Is there a bond in the 5fφ state of BH⁵⁺?

An electron in ℝ³ has H = −½Δ − 5/r_A − 1/r_B in atomic units, with A and B fixed R apart. In ξ = (r_A+r_B)/R and η = (r_B−r_A)/R, the level that becomes 5f in the united atom, 5fφ, has axial angular momentum m = 3, one node in ξ and no node in η. With its energy E(R), does W = E + 5/R have a well, or dip under its limit at infinite R?

Bounds are rounded outwards (lower ones down, upper ones up), with distances after "good to" rounded up. The percentage and the limit on t come from the printed numbers, and are rounded down.

At large R, 5fφ becomes A's n = 5 parabolic state with n₁ = 1, n₂ = 0, at −1/2. There W ≈ −1/2 + 4/R + 3/(2R²) + 9/R³ (uncertified), which repels at long range through the charges 1 and 4 of the fragments.

With E = −2p²/R², 2r_Ar_B(H−E) is the sum of X = −∂(ξ²−1)∂ + 9/(ξ²−1) + p²(ξ²−1) − 6Rξ on ξ > 1 and Y = −∂(1−η²)∂ + 9/(1−η²) + p²(1−η²) − 4Rη on |η| < 1. X's second eigenvalue α and Y's lowest β grow with p and cancel at the level, so 5fφ lies above a trial energy exactly when α + β > 0 there. On Laguerre and Legendre series, X and Y are diagonal plus a sum of squares. Dropping the squares beyond a cut gives exact floors under α and β, and zeroing the coefficients beyond it gives ceilings. At R = 80, cuts at N Laguerre and L Legendre terms give:
N | L | W ≥ | W ≤ | above −1/2?
3 | 12 | −0.8151 | −0.3944 | undecided
3 | 14 | −0.6922 | −0.4222 | undecided
3 | 16 | −0.5761 | −0.4382 | undecided
3 | 18 | −0.4897 | −0.4459 | yes
3 | 20 | −0.4571 | −0.4487 | yes
3 | 23 | −0.4503 | −0.4496 | yes

By the virial theorem the product RE falls as R grows, with slope −⟨−½Δ⟩. So a floor under E at R keeps W ≥ −1/2 inwards as far as (RE + 5)/(−1/2). From R = 80:
E(80) ≥ −0.513, so RW ≥ 80×(−0.513) + 5 = −36.04, good to 72.1.
E(72.1) ≥ −0.514, so RW ≥ 72.1×(−0.514) + 5 = −32.0594, good to 64.2.
E(64.2) ≥ −0.516, so RW ≥ 64.2×(−0.516) + 5 = −28.1272, good to 56.3.
E(56.3) ≥ −0.518, so RW ≥ 56.3×(−0.518) + 5 = −24.1634, good to 48.4.
E(48.4) ≥ −0.52, so RW ≥ 48.4×(−0.52) + 5 = −20.168, good to 40.4.
E(40.4) ≥ −0.524, so RW ≥ 40.4×(−0.524) + 5 = −16.1696, good to 32.4.
E(32.4) ≥ −0.53, so RW ≥ 32.4×(−0.53) + 5 = −12.172, good to 24.4.
E(24.4) ≥ −0.539, so RW ≥ 24.4×(−0.539) + 5 = −8.1516, good to 16.4.
E(16.4) ≥ −0.555, so RW ≥ 16.4×(−0.555) + 5 = −4.102, good to 8.3.
E(8.3) ≥ −0.594, so RW ≥ 8.3×(−0.594) + 5 = 0.0698, which isn't negative.
These 10 steps (0.1 s) prove W ≥ −1/2 for all R ≤ 80. They exclude neither a well above −1/2 nor one beyond 80. The 4/R alone would allow steps of 4/(1/2) ≈ 8; the first is 7.9, and the shortest but the last 7.9.

At R = 80, E ≤ −0.51224 lies at least 0.0122 under −1/2, which is at least 19.5% of the repulsion 5/80. Multiplying both charges by t and dividing R by t multiplies E by t² and the repulsion by t³, so 5fφ would dip under its limit for t < 0.195.